Two spins coupled to one boson mode

X and Z are Pauli matrices, a string is a product of them, and a annihilates a boson. Enclose the lowest eigenvalue E₀ of
  (a) H = −2X₁ − 2X₂ + 4a†a + (a + a†)(Z₁ + Z₂)
  (b) H = −2X₁ − 2X₂ + a†a + (a + a†)(Z₁ + 2Z₂)
  (c) H = −X₁ − 3X₂ + a†a + (a + a†)(Z₁ + 2Z₂)
  (d) H = −4X₁ − X₂ + 4a†a + (a + a†)(Z₁ + Z₂)

Bounds are rounded outwards (lower ones down, upper ones up). Percentages come from the rounded numbers as printed.

(a) A mode of frequency ω that couples to a spin operator Q has ωa†a + (a + a†)Q = ω(a + Q/ω)†(a + Q/ω) − Q²/ω. The first term is nonnegative, and is dropped. Here Q²/ω is
  (Z₁ + Z₂)²/4 = 1/2 + (1/2)Z₁Z₂, for a
so H ≥ −1/2 + K, with K = −2X₁ − 2X₂ − (1/2)Z₁Z₂. On any set of mutually anticommuting strings P, Σ⟨P⟩² ≤ 1, because the operator Σ⟨P⟩P has the mean Σ⟨P⟩² and squares to that same number. These inequalities can be added with weights. The weighted sets
  1 × {X₁, Z₁Z₂}
  1 × {X₂, Z₁Z₂}
add up to ⟨X₁⟩² + ⟨X₂⟩² + 2⟨Z₁Z₂⟩² ≤ 2. By Cauchy–Schwarz, with each squared coupling divided by its coefficient in that sum,
  ⟨K⟩² ≤ 2·(4 + 4 + (1/4)/2) = 65/4,
so E₀ ≥ −1/2 − √65/2 ≥ −4.5312.

For an upper bound, give the spins (⟨Z⟩, ⟨X⟩) = (0, 1), (0, 1), so that ⟨Q⟩ is 0 for a. A coherent state with a = −⟨Q⟩/ω adds −⟨Q⟩²/ω, and ⟨H⟩ = −2 − 2 = −4.

Hence −4.5312 ≤ E₀ ≤ −4, a gap of 13% of the trial energy's depth below the mean over all spin states with no bosons (at 0). Numerically (uncertified) E₀ ≈ −4.2759, so the upper bound has 52% of the slack.

(b) Here Q²/ω is
  (Z₁ + 2Z₂)²/1 = 5 + 4Z₁Z₂, for a
so H ≥ −5 + K, with K = −2X₁ − 2X₂ − 4Z₁Z₂. The weighted sets
  1 × {X₁, Z₁Z₂}
  1 × {X₂, Z₁Z₂}
add up to ⟨X₁⟩² + ⟨X₂⟩² + 2⟨Z₁Z₂⟩² ≤ 2. By Cauchy–Schwarz,
  ⟨K⟩² ≤ 2·(4 + 4 + 16/2) = 32,
so E₀ ≥ −5 − 4√2 ≥ −10.6569.

For an upper bound, give the spins (⟨Z⟩, ⟨X⟩) = (−0.96, 0.28), (−0.96, 0.28), so that ⟨Q⟩ is −2.88 for a. Then ⟨H⟩ = −2·0.28 − 2·0.28 − 8.2944 = −9.4144.

Hence −10.6569 ≤ E₀ ≤ −9.4144, a gap of 13% of the trial energy's depth below the mean over all spin states with no bosons (at 0). Numerically E₀ ≈ −9.5103, so the lower bound has 92% of the slack.

(c) Here Q²/ω is
  (Z₁ + 2Z₂)²/1 = 5 + 4Z₁Z₂, for a
so H ≥ −5 + K, with K = −X₁ − 3X₂ − 4Z₁Z₂. The weighted sets
  1 × {X₁, Z₁Z₂}
  3 × {X₂, Z₁Z₂}
add up to ⟨X₁⟩² + 3⟨X₂⟩² + 4⟨Z₁Z₂⟩² ≤ 4. By Cauchy–Schwarz,
  ⟨K⟩² ≤ 4·(1 + 9/3 + 16/4) = 32,
so E₀ ≥ −5 − 4√2 ≥ −10.6569.

For an upper bound, give the spins (⟨Z⟩, ⟨X⟩) = (−0.96, 0.28), (−0.96, 0.28), so that ⟨Q⟩ is −2.88 for a. Then ⟨H⟩ = −0.28 − 3·0.28 − 8.2944 = −9.4144.

Hence −10.6569 ≤ E₀ ≤ −9.4144, a gap of 13% of the trial energy's depth below the mean over all spin states with no bosons (at 0). Numerically E₀ ≈ −9.4710, so the lower bound has 95% of the slack.

(d) Here Q²/ω is
  (Z₁ + Z₂)²/4 = 1/2 + (1/2)Z₁Z₂, for a
so H ≥ −1/2 + K, with K = −4X₁ − X₂ − (1/2)Z₁Z₂. The weighted sets
  4 × {X₁, Z₁Z₂}
  1 × {X₂, Z₁Z₂}
add up to 4⟨X₁⟩² + ⟨X₂⟩² + 5⟨Z₁Z₂⟩² ≤ 5. By Cauchy–Schwarz,
  ⟨K⟩² ≤ 5·(16/4 + 1 + (1/4)/5) = 101/4,
so E₀ ≥ −1/2 − √101/2 ≥ −5.5250.

For an upper bound, give the spins (⟨Z⟩, ⟨X⟩) = (0, 1), (0, 1), so that ⟨Q⟩ is 0 for a. Then ⟨H⟩ = −4 − 1 = −5.

Hence −5.5250 ≤ E₀ ≤ −5, a gap of 11% of the trial energy's depth below the mean over all spin states with no bosons (at 0). Numerically E₀ ≈ −5.2719, so the upper bound has 52% of the slack.